Which solvable potential comes closest to a shifted logarithmic potential?

In the continuum in three dimensions, H = −∇² + V(r) (ħ = 1, mass ½), with V(r) = 50 ln(1 + r). With n radial nodes, bound the levels (n = 0, ℓ = 3), (n = 0, ℓ = 4), (n = 0, ℓ = 6) and (n = 2, ℓ = 3) by pointwise comparison with solvable potentials. Errors, in brackets, are relative to the kinetic energy.

Bounds are rounded outwards (lower ones down, upper ones up). Errors and the gap come from the printed numbers.

Let U be V plus the centrifugal term. If U − W ≥ c everywhere, min–max puts each level above c plus W's level, and U − W ≤ c puts it below. Each c is proved in interval arithmetic, for rounded parameters. Only some of the forms tried are listed. On each side the last is the best, leaving aside any that barely improves on a simpler one. Errors are measured from the middle of the node count's interval.

For n = 0, ℓ = 3, U = 50 ln(1 + r) + 12/r², and a validated node count gives 52.175 < E < 52.176, with a kinetic energy near 13.4.
- The Coulomb form, W = s(s − 1)/r² − b/r, has the level −b²/(2n + 2s)². With s = 4 and b = 28.8: W = 12/r² − 28.8/r and U − W ≥ 63.27, tightest at r ≈ 1.1. Adding −(28.8/8)² ≈ −12.96 gives E ≥ 50.3 (14%).
- The Pöschl–Teller form, W = α²s(s − 1)/sinh²(αr) − α²b(b + 1) sech²(αr), has the level −α²(b − s − 2n)² if b > s + 2n. With α = 0.59, s = 3.64 and b = 10.8: W = 3.34510176/sinh²(0.59r) − 44.361864 sech²(0.59r) and U − W ≥ 69.903, tightest at r ≈ 1.5. Adding −(0.59·7.16)² ≈ −17.846 gives E ≥ 52.05 (0.94%).
- From below, the search found no gain from moving s away from 4 in the Coulomb form.
- The oscillator form, W = s(s − 1)/r² + b²r², has the level b(4n + 2s + 1). With s = 4 and b = 3.02: W = 12/r² + 9.1204r² and U − W ≤ 26.31, tightest at r ≈ 1.2. Adding 3.02·9 ≈ 27.18 gives E ≤ 53.5 (9.9%).
- The trigonometric Rosen–Morse form, W = s(s − 1)α²/sin²(αr) − bα cot(αr), has the level −b²/(2n + 2s)² + α²(n + s)² inside a wall at π/α. With α = 0.72, s = 5.11 and b = 35.5: W = 10.88748864/sin²(0.72r) − 25.56 cot(0.72r) and U − W ≤ 50.811, tightest at r ≈ 0.83 and 1.5. Adding 3.6792² − (35.5/10.22)² ≈ 1.471 gives E ≤ 52.29 (0.85%).
- From above, the search found no gain from moving s away from 4 in the oscillator form.
The gap is 1.8%. This is how far the two best curves lie from U:
r | 0.61 | 0.87 | 1.2 | 1.5 | 1.9
probability inside r | 2% | 15% | 53% | 83% | 98%
Pöschl–Teller, below | 0.497 | 0.068 | 0.078 | 0.001 | 0.283
trigonometric Rosen–Morse, above | 0.560 | 0.018 | 0.055 | 0.0005 | 0.343

For n = 0, ℓ = 4, U = 50 ln(1 + r) + 20/r², and a validated node count gives 58.0020 < E < 58.0021, with a kinetic energy near 14.4.
- Coulomb, with s = 5 and b = 38: W = 20/r² − 38/r and U − W ≥ 70.86, tightest at r ≈ 1.3. Adding −(38/10)² ≈ −14.44 gives E ≥ 56.4 (11%).
- Pöschl–Teller, with α = 0.5, s = 4.51 and b = 13.1: W = 3.957525/sinh²(0.5r) − 46.1775 sech²(0.5r) and U − W ≥ 76.3777, tightest at r ≈ 1.7. Adding −(0.5·8.59)² ≈ −18.4470 gives E ≥ 57.930 (0.50%).
- Oscillator, with s = 5 and b = 2.65: W = 20/r² + 7.0225r² and U − W ≤ 30.04, tightest at r ≈ 1.4. Adding 2.65·11 ≈ 29.15 gives E ≤ 59.2 (8.3%).
- Trigonometric Rosen–Morse, with α = 0.6, s = 6.31 and b = 45.5: W = 12.062196/sin²(0.6r) − 27.3 cot(0.6r) and U − W ≤ 56.7395, tightest at r ≈ 1.7. Adding 3.786² − (45.5/12.62)² ≈ 1.3350 gives E ≤ 58.075 (0.51%).

For n = 0, ℓ = 6, U = 50 ln(1 + r) + 42/r², and a validated node count gives 67.7933 < E < 67.7934, with a kinetic energy near 16.0.
- Coulomb, with s = 7 and b = 55.6: W = 42/r² − 55.6/r and U − W ≥ 82.35, tightest at r ≈ 1.7. Adding −(55.6/14)² ≈ −15.77 gives E ≥ 66.5 (8.1%).
- Pöschl–Teller, with α = 0.39, s = 6.29 and b = 17.5: W = 5.06099061/sinh²(0.39r) − 49.242375 sech²(0.39r) and U − W ≥ 86.8668, tightest at r ≈ 1.4 and 2.2. Adding −(0.39·11.21)² ≈ −19.1135 gives E ≥ 67.753 (0.25%).
- Oscillator, with s = 7 and b = 2.19: W = 42/r² + 4.7961r² and U − W ≤ 35.96, tightest at r ≈ 1.8. Adding 2.19·15 ≈ 32.85 gives E ≤ 68.9 (6.9%).
- Trigonometric Rosen–Morse, with α = 0.45, s = 8.74 and b = 66.8: W = 13.698639/sin²(0.45r) − 30.06 cot(0.45r) and U − W ≤ 66.9657, tightest at r ≈ 1.4 and 2.2. Adding 3.933² − (66.8/17.48)² ≈ 0.8645 gives E ≤ 67.831 (0.24%).

For n = 2, ℓ = 3, U = 50 ln(1 + r) + 12/r², and a validated node count gives 68.651 < E < 68.652, with a kinetic energy near 15.9.
- Coulomb, with s = 4 and b = 46.5: W = 12/r² − 46.5/r and U − W ≥ 76.8, tightest at r ≈ 1.5. Adding −(46.5/12)² ≈ −15.02 gives E ≥ 61.7 (44%).
- Pöschl–Teller, with α = 0.45, s = 3.52 and b = 15.8: W = 1.796256/sinh²(0.45r) − 53.7516 sech²(0.45r) and U − W ≥ 82.145, tightest at r ≈ 2.4. Adding −(0.45·8.28)² ≈ −13.883 gives E ≥ 68.26 (2.5%).
- Oscillator, with s = 4 and b = 1.97: W = 12/r² + 3.8809r² and U − W ≤ 39.46, tightest at r ≈ 2.1. Adding 1.97·17 ≈ 33.49 gives E ≤ 73.0 (27%).
- Trigonometric Rosen–Morse, with α = 0.53, s = 5.62 and b = 49.7: W = 7.29339996/sin²(0.53r) − 26.341 cot(0.53r) and U − W ≤ 63.414, tightest at r ≈ 0.79 and 2.5. Adding 4.0386² − (49.7/15.24)² ≈ 5.675 gives E ≤ 69.09 (2.8%).

By these comparisons, the step from (n = 0, ℓ = 6) up to (n = 2, ℓ = 3) is between 0.42 and 1.34, which proves their order.